Quantum bond vibrations in s-indacene, C₁₂H₈

In a Su–Schrieffer–Heeger model without Coulomb terms, 12 π electrons in all, each of spin ½, move on 12 carbon atoms, bonded along 1–2–3–4–5–6–7–8–9–10–11–12–1, 3–11, 5–9. The one-electron matrix h has −t on each of the 14 bonds, and each t is the coordinate of its own untruncated oscillator, with the potential (t − 1)²/κ and the quantum ω. In units of an unstrained bond's hopping, κ = 0.8 and ω = 0.1. Enclose the ground energy E, counted from the free oscillators' zero-point energy.

Bounds are rounded outwards (lower ones down, upper ones up), and both terms of a bond's energy are rounded so as to lower it. The tables' gaps come from the printed numbers.

At t = 1, det(x + h) = x(x − 2)(x² + x − 1)²(x² + x − 3)(x⁴ − x³ − 5x² + 2x + 4). The occupied Hückel levels are −2.438, −2.000, −1.303, −1.139, −0.618, −0.618, which before rounding give −16.231. A Lewis structure that doubles 1–12, 2–3, 4–5, 6–7, 8–9, 10–11, at t = 1.8, gives E ≤ −6·2.8 = −16.8.

At any geometry the electrons' energy is at least −tr|X|, with X = h − μ, and tr|X| ≤ tr(A + XA⁻¹X)/2 for every matrix A > 0. That is quadratic in the t's, so H lies above a set of softened harmonic oscillators. For μ = 0 and a diagonal A, each atom adds −A/2. A bond gains −ct², with c the mean of 1/A on its two atoms, and its ground energy is −c/(1 − κc) + (ω/2)(√(1 − κc) − 1).
A = 2.3, as in McClelland's bound, gives E ≥ −12·1.15 − 14(0.6667 + 0.0097) = −23.2696. Better, take A = 2.2 on the eight atoms with two bonds and 2.6 on the four atoms with three bonds:
four bonds of type 2–2: c = 5/11, 1 − κc = 7/11, energy −0.7143 − 0.0102
eight bonds of type 2–3: c = 60/143, 1 − κc = 95/143, energy −0.6316 − 0.0093
two bonds of type 3–3: c = 5/13, 1 − κc = 9/13, energy −0.5556 − 0.0084
So E ≥ −(8·2.2 + 4·2.6)/2 − 4·0.7245 − 8·0.6409 − 2·0.564 = −23.1532.

From above, relaxing the bonds to t = 1 + κp, with p the bond order, moves the levels to −3.53, −2.92, −1.94, −1.74, −0.90, −0.89, at an elastic cost of 3.816. From the unrounded levels, that determinant gives E ≤ −20.044, and mixing in states with one phonon and one electron–hole pair gives E ≤ −20.107 (30 ms). The unrounded levels' HOMO–LUMO gap goes from 0.618 to 0.895. The tables give upper minus lower bound relative to the upper bound's gain over Hückel, here 3.876. The choice A = |X|, with μ at the Fermi level, makes the inequality exact at one geometry. At the relaxed one its diagonal is 1.98, 1.80, 2.23, 1.88, 2.23, 1.80, 1.98, 1.80, 2.23, 1.88, 2.23, 1.80. The first two rows are worked above, and the last bound is a separate certificate with a full matrix A.
A | E ≥ | gap
a number | −23.2696 | 82%
by number of bonds | −23.1532 | 79%
|X| with every t ≈ 1.46 | no bound: the oscillators are unstable | undefined
|X| at the relaxed geometry | no bound: the oscillators are unstable | undefined
optimized (30 ms) | −20.347 | 6.2%

The optimized A leaves frequencies of 0.32, 0.33, 0.43, 0.48, 0.50, 0.57, 0.61, 0.68, 0.71, 0.73, 0.74, 0.78, 0.80, 0.82 times ω. Against the determinant it loses 0.303, 8.9% of that in the potential's minimum and 91.1% in zero-point energy, while the phonon admixture gains 0.063. Uncertified:
bonds | Hückel p | relaxed t | mean t in the lower bound
1–2, 1–12, 6–7, 7–8 | 0.66 | 1.53 | 1.52
2–3, 5–6, 8–9, 11–12 | 0.54 | 1.43 | 1.42
3–4, 4–5, 9–10, 10–11 | 0.59 | 1.48 | 1.48
3–11, 5–9 | 0.47 | 1.37 | 1.35

one change | range of relaxed t | E ≥, relaxed A | E ≥, optimized A | E ≤ | gap
ω = 0.03 | as above | unstable | −20.144 | −20.064 | 2.1%
ω = 0.3 | as above | unstable | −20.850 | −20.210 | 16%
ω = 0.5 | as above | unstable | −21.295 | −20.295 | 25%
ω = 1 | as above | unstable | −22.277 | −20.460 | 43%
κ = 0.1 | 1.05 to 1.07 | −16.752 | −16.750 | −16.718 | 6.6%
κ = 0.2 | 1.09 to 1.13 | −17.271 | −17.267 | −17.204 | 6.5%
κ = 0.3 | 1.14 to 1.20 | −17.789 | −17.782 | −17.689 | 6.4%
κ = 1.2 | 1.45 to 1.98 | unstable | −22.429 | −22.050 | 6.5%
κ = 1.5 | 1.49 to 2.31 | unstable | −24.032 | −23.580 | 6.2%